A Robin wall in a linear-plus-quadratic potential

(a) A particle on x > 0, with ψ′(0) = −(3/2)ψ(0), has H = −d²/dx² + V with V = x² − 4x (ħ²/2m = 1). Enclose its lowest energy E₀.
(b) A particle on x > 0, with ψ′(0) = −2ψ(0), has H = −d²/dx² + V with V = x² − 4x (ħ²/2m = 1). Enclose its lowest energy E₀.
(c) A particle on x > 0, with ψ′(0) = −3ψ(0), has H = −d²/dx² + V with V = x² − 4x (ħ²/2m = 1). Enclose its lowest energy E₀.

Bounds are rounded outwards (lower ones down, upper ones up). Gaps and percentages come from the rounded numbers as printed.

(a) The energy is ∫(ψ′² + Vψ²) − (3/2)ψ(0)². Completing the square with any W gives ∫((ψ′ + Wψ)² + Uψ²), with U = V + W′ − W², plus a boundary term. The boundary term is (W(0) − 3/2)ψ(0)², so W(0) = 3/2 gives E₀ ≥ inf U.

For W = 3/2, U = x² − 4x − 9/4, and
  U + 25/4 = x² − 4x + 4 = (x − 2)² ≥ 0
so E₀ ≥ −25/4 = −6.25.

With W = 3/2 + ax, inf U is largest near a = −0.675. For W = 3/2 − x/2, U = x² − 4x − 1/2 − (x²/4 − 3x/2 + 9/4), and
  U + 29/6 = 3x²/4 − 5x/2 + 25/12 = (3/4)(x − 5/3)² ≥ 0
so E₀ ≥ −29/6 > −4.84.

With W = 3/2 + ax/(x + 2), inf U is largest near a = −2.83. For W = 3/2 − 5x/(2(x + 2)), U = x² − 4x − 5/(x + 2)² − (x − 3)²/(x + 2)², and
  (x + 2)²(U + 111/25) = x⁴ − 214x²/25 + 194x/25 + 94/25 = (x − 9/5)²(x² + 18x/5 + 29/25) + 34x/125 + 1/625 ≥ 0
so E₀ ≥ −111/25 = −4.44.

Upper bound. In this form of the energy a trial state needs no condition at 0. Take ψ = φ = e^(−x), so that ψ′/φ = −1. Averaging over the normalized φ², ⟨xⁿ⁺¹⟩/⟨xⁿ⟩ = (n + 1)/2, so ⟨x⟩ = 1/2 and ⟨x²⟩ = 1/2. Then
  kinetic = 1
  potential = ⟨x² − 4x⟩ = 1/2 − 2 = −3/2
Also ψ(0)²/∫φ² = 2, so E₀ ≤ (1 − 3/2 − 3) = −7/2 = −3.5.

So −4.44 ≤ E₀ ≤ −3.50, a gap of 36% of the height above the sum of min V and the bare contact level (2.60). Numerically (uncertified) E₀ ≈ −3.654. On the same scale the lower bounds −6.25, −4.84 and −4.44 miss it by 100%, 46% and 30%, and the upper by 5.9%.

(b) The energy is ∫(ψ′² + Vψ²) − 2ψ(0)². The boundary term is (W(0) − 2)ψ(0)², so W(0) = 2 gives E₀ ≥ inf U.

For W = 2, U = x² − 4x − 4, and
  U + 8 = x² − 4x + 4 = (x − 2)² ≥ 0
so E₀ ≥ −8.

With W = 2 + ax, inf U is largest near a = −1.00. For W = 2 − x, U = x² − 4x − 1 − (x² − 4x + 4), and
  U + 5 = 0 ≥ 0
so E₀ ≥ −5.

Upper bound. Take ψ = φ = e^(−5x/3), so that ψ′/φ = −5/3. Averaging over the normalized φ², ⟨xⁿ⁺¹⟩/⟨xⁿ⟩ = 3(n + 1)/10, so ⟨x⟩ = 3/10 and ⟨x²⟩ = 9/50. Then
  kinetic = 25/9
  potential = ⟨x² − 4x⟩ = 9/50 − 6/5 = −51/50
Also ψ(0)²/∫φ² = 10/3, so E₀ ≤ (25/9 − 51/50 − 20/3) = −2209/450 < −4.90888.

Take ψ = (1 − x/4 + 7x²/16)φ with φ = e^(−7x/4), so that ψ′/φ = −49x²/64 + 21x/16 − 2. Averaging over the normalized φ², ⟨xⁿ⁺¹⟩/⟨xⁿ⟩ = 2(n + 1)/7, so ⟨x⟩ = 2/7, ⟨x²⟩ = 8/49, ⟨x³⟩ = 48/343, ⟨x⁴⟩ = 384/2401, ⟨x⁵⟩ = 3840/16807 and ⟨x⁶⟩ = 46080/117649. Then
  norm = ⟨49x⁴/256 − 7x³/32 + 15x²/16 − x/2 + 1⟩ = 3/98 − 3/98 + 15/98 − 1/7 + 1 = 99/98
  kinetic = ⟨2401x⁴/4096 − 1029x³/512 + 1225x²/256 − 21x/4 + 4⟩ = 3/32 − 9/32 + 25/32 − 3/2 + 4 = 99/32
  potential = ⟨49x⁶/256 − 63x⁵/64 + 29x⁴/16 − 17x³/4 + 3x² − 4x⟩ = 180/2401 − 540/2401 + 696/2401 − 204/343 + 24/49 − 8/7 = −380/343
Also ψ(0)²/∫φ² = 7/2, so E₀ ≤ (99/32 − 380/343 − 7)/(99/98) = −6115/1232 < −4.96347.

So −5.00000 ≤ E₀ ≤ −4.96347, a gap of 1.2% of the height above the sum of min V and the bare contact level (3.04). Numerically (uncertified) E₀ ≈ −4.964237. On the same scale the lower bounds −8.00000 and −5.00000 miss it by 100% and 1.2%, and the upper bounds −4.90888 and −4.96347 by 1.8% and 0.025%.

(c) The energy is ∫(ψ′² + Vψ²) − 3ψ(0)². The boundary term is (W(0) − 3)ψ(0)², so W(0) = 3 gives E₀ ≥ inf U.

For W = 3, U = x² − 4x − 9, and
  U + 13 = x² − 4x + 4 = (x − 2)² ≥ 0
so E₀ ≥ −13.

With W = 3 + ax, inf U is largest near a = −0.632. For W = 3 − 5x/8, U = x² − 4x − 5/8 − (25x²/64 − 15x/4 + 9), and
  U + 3011/312 = 39x²/64 − x/4 + 1/39 = (39/64)(x − 8/39)² ≥ 0
so E₀ ≥ −3011/312 > −9.6507.

With W = 3 + ax/(x + 5), inf U is largest near a = −3.16. For W = 3 − 79x/(25(x + 5)), U = x² − 4x − 79/(5(x + 5)²) − (4x − 375)²/(625(x + 5)²), and
  (x + 5)²(U + 3853/400) = x⁴ + 6x³ − 53931x²/10000 + 9x/8 + 1/80 = (x − 5/12)²(x² + 4266x/625 + 9/125) + 29x³/3750 + 1109x²/22500 ≥ 0
so E₀ ≥ −3853/400 = −9.6325.

Upper bound. Take ψ = φ = e^(−23x/8), so that ψ′/φ = −23/8. Averaging over the normalized φ², ⟨xⁿ⁺¹⟩/⟨xⁿ⟩ = 4(n + 1)/23, so ⟨x⟩ = 4/23 and ⟨x²⟩ = 32/529. Then
  kinetic = 529/64
  potential = ⟨x² − 4x⟩ = 32/529 − 16/23 = −336/529
Also ψ(0)²/∫φ² = 23/4, so E₀ ≤ (529/64 − 336/529 − 69/4) < −9.6195.

So −9.6325 ≤ E₀ ≤ −9.6195, a gap of 0.39% of the height above the sum of min V and the bare contact level (3.37). Numerically (uncertified) E₀ ≈ −9.62884. On the same scale the lower bounds −13.0000, −9.6507 and −9.6325 miss it by 100%, 0.65% and 0.11%, and the upper by 0.28%.